Order of two Bloch levels at k = (0, 0, 1) in a face-centred orthorhombic lattice with space group F222

A particle in the infinite continuum has H = −∇² + V, with

V = 2.5 C₁ − 2 C₂ + 1.5 C₃
C₁ = cos x cos y cos z
C₂ = sin x sin y sin z
C₃ = cos 2x cos 2z

The coordinates are the phases bᵢ·r of the conventional cell's reciprocal basis, so ∇² = ∂x² + 1.5∂y² + 2∂z², with energies in units of ħ²b₁²/2m. Reciprocal vectors G = (h, j, l) have integer entries that are all even or all odd, and |G|² = h² + 1.5j² + 2l².

At Bloch vector k = (0, 0, 1), sector A is even under (x, y, z) → (−x, −y, z) and (−x, y, −z). Sector B is even under (−x, −y, z), and odd under (−x, y, −z). Bound their lowest levels, E_A and E_B, and Δ = E_B − E_A.

Bounds are rounded outwards (lower ones down, upper ones up). Percentages, and bounds on Δ for this V, come from the printed numbers.

Term by term V ≥ −(2.5×1 + 2×1 + 1.5×1) = −6, and subdividing the cell proves V ≥ v = −2.03.

Sector A has symmetrized waves of kinetic energy 2, 2.5, 6, …, of which ten are needed.

function | kinetic energy t | mean square
f₁ = cos z | 2 | 1/2
f₂ = cos x cos y | 2.5 | 1/4
f₃ = cos 2x cos z | 6 | 1/4
f₄ = cos 2y cos z | 8 | 1/4
f₅ = cos x cos y cos 2z | 10.5 | 1/8
f₆ = sin x sin y sin 2z | 10.5 | 1/8
f₇ = cos 2x cos 2y cos z | 12 | 1/8
f₈ = sin 2x sin 2y sin z | 12 | 1/8
f₉ = cos 3x cos y cos 2z | 18.5 | 1/8
f₁₀ = cos 2x cos 3z | 22 | 1/4

C₁f₁ = (1/2) f₂ + (1/2) f₅
C₂f₁ = (1/2) f₆
C₃f₁ = (1/2) f₃ + (1/2) f₁₀
Vf₁ = 1.25 f₂ + 0.75 f₃ + 1.25 f₅ − f₆ + 0.75 f₁₀
C₁f₂ = (1/4) f₁ + (1/4) f₃ + (1/4) f₄ + (1/4) f₇
C₂f₂ = (1/4) f₈
C₃f₂ = (1/2) f₅ + (1/2) f₉
Vf₂ = 0.625 f₁ + 0.625 f₃ + 0.625 f₄ + 0.75 f₅ + 0.625 f₇ − 0.5 f₈ + 0.75 f₉

So f₁ has energy θ = 2, and squared couplings (after normalization) w₂ = 1.25²/2 = 0.78125, w₃ = 0.75²/2 = 0.28125, w₅ = 1.25²/4 = 0.390625, w₆ = 1²/4 = 0.25 and w₁₀ = 0.75²/2 = 0.28125. Orthogonal to f₁ and f₂, H ≥ t + v ≥ 6 − 2.03 = 3.97. So E = 1.24 is a lower bound if the Schur complement of H − E on f₁ and f₂ is nonnegative. Each other function lowers that by at most the product of its couplings over t + v − E, which leaves 1/2 × [[a, b], [b, c]], with
a = 0.76 − 0.28125/2.73 − 0.640625/7.23 − 0.28125/18.73 ≥ 0.553
c = 0.63 − 0.1953125/2.73 − 0.1953125/4.73 − 0.140625/7.23 − (41/256)/8.73 − 0.140625/15.23 ≥ 0.47
|b| = |0.625 − 0.234375/2.73 − 0.234375/7.23| ≤ 0.507
As a > 0 and ac ≥ b², E_A ≥ 1.24. From above, f₁ + u f₂ has energy (2 + 1.25 u + 1.25 u²)/(1 + 0.5 u²), and u = −1.1 gives E_A ≤ 1.34.

Sector B starts at t = 2, 2.5, 6, …, of which ten are needed.

function | t | mean square
g₁ = sin z | 2 | 1/2
g₂ = sin x sin y | 2.5 | 1/4
g₃ = cos 2x sin z | 6 | 1/4
g₄ = cos 2y sin z | 8 | 1/4
g₅ = sin x sin y cos 2z | 10.5 | 1/8
g₆ = cos x cos y sin 2z | 10.5 | 1/8
g₇ = sin 2x sin 2y cos z | 12 | 1/8
g₈ = cos 2x cos 2y sin z | 12 | 1/8
g₉ = sin 3x sin y cos 2z | 18.5 | 1/8
g₁₀ = cos 2x sin 3z | 22 | 1/4

C₁g₁ = (1/2) g₆
C₂g₁ = (1/2) g₂ − (1/2) g₅
C₃g₁ = −(1/2) g₃ + (1/2) g₁₀
Vg₁ = −g₂ − 0.75 g₃ + g₅ + 1.25 g₆ + 0.75 g₁₀
C₁g₂ = (1/4) g₇
C₂g₂ = (1/4) g₁ − (1/4) g₃ − (1/4) g₄ + (1/4) g₈
C₃g₂ = −(1/2) g₅ + (1/2) g₉
Vg₂ = −0.5 g₁ + 0.5 g₃ + 0.5 g₄ − 0.75 g₅ + 0.625 g₇ − 0.5 g₈ + 0.75 g₉

Here θ = 2, and w₂ = 1²/2 = 0.5, w₃ = 0.75²/2 = 0.28125, w₅ = 1²/4 = 0.25, w₆ = 1.25²/4 = 0.390625 and w₁₀ = 0.75²/2 = 0.28125. Keeping g₁ and g₂, with E = 1.4 below 6 − 2.03:
a = 0.6 − 0.28125/2.57 − 0.640625/7.07 − 0.28125/18.57 ≥ 0.384
c = 0.55 − 0.125/2.57 − 0.125/4.57 − 0.140625/7.07 − (41/256)/8.57 − 0.140625/15.07 ≥ 0.426
|b| = |−0.5 + 0.1875/2.57 + 0.1875/7.07| ≤ 0.401
As a > 0 and ac ≥ b², E_B ≥ 1.4. From above, g₁ + u g₂ has energy (2 − u + 1.25 u²)/(1 + 0.5 u²), and u = 1 gives E_B ≤ 1.50.

So far 0.06 ≤ Δ ≤ 0.26, which already puts A lower. Now let P project on a sector's n functions of least kinetic energy, listed above or not. Ritz's upper bound ignores the rest. Schur's lower bound keeps the couplings to them, but lowers V to −2.03 among them. Aronszajn's lowers W = V + 2.03 ≥ 0 to WP(PWP)⁻¹PW, and also bounds the second level, which Temple's inequality needs.

sector | n | Ritz (upper) | Schur | Aronszajn | Temple | (upper − best lower)/splitting | time
A | 1 | 2.00 | 0.03 | 0.37 | −8.24 | 1000% | 4 ms
A | 3 | 1.331 | 1.244 | 1.250 | 0.812 | 50% | 4 ms
A | 7 | 1.290 | 1.260 | 1.262 | 1.037 | 17% | 6 ms
A | 18 | 1.26527 | 1.26510 | 1.26510 | 1.26223 | 0.10% | 6 ms
A | 42 | 1.265138 | 1.265113 | 1.265113 | 1.264500 | 0.015% | 9 ms
A | 98 | 1.26511481 | 1.26511479 | 1.26511479 | 1.26511433 | 1.2×10⁻⁵% | 22 ms
B | 1 | 2.00 | 0.16 | 0.40 | −29.21 | 981% | 4 ms
B | 3 | 1.495 | 1.407 | 1.413 | 0.838 | 50% | 5 ms
B | 7 | 1.452 | 1.423 | 1.425 | 1.153 | 17% | 5 ms
B | 18 | 1.42838 | 1.42817 | 1.42818 | 1.42392 | 0.12% | 6 ms
B | 42 | 1.428223 | 1.428191 | 1.428192 | 1.427246 | 0.019% | 8 ms
B | 98 | 1.42819338 | 1.42819336 | 1.42819336 | 1.42819263 | 1.2×10⁻⁵% | 23 ms

Hence 0.16307855 ≤ Δ ≤ 0.16307859, and A is lower. Among all the levels at this k (uncertified), E_A is band 1 and E_B is band 2.

First-order perturbation theory gives Δ = 0, missing the splitting. Second order gives 2 − 0.78125/0.5 − 0.28125/4 − 0.640625/8.5 − 0.28125/20 ≈ 0.278 for A, which is provably too low, by about 605% of |Δ|. For B it gives 2 − 0.5/0.5 − 0.28125/4 − 0.640625/8.5 − 0.28125/20 ≈ 0.840, which is provably too low, by about 361% of |Δ|.

With λV in place of V, the two unrounded second-order sums predict Δ ≈ 0.5625 λ².

λ | predicted | certified Δ
−1 | 0.563 | [0.216, 0.217]
0.25 | 0.0352 | [0.0264, 0.0265]
0.5 | 0.141 | [0.0717, 0.0718]
1 | 0.563 | [0.163, 0.164]
2 | 2.25 | [0.338, 0.339]
4 | 9.00 | [0.656, 0.657]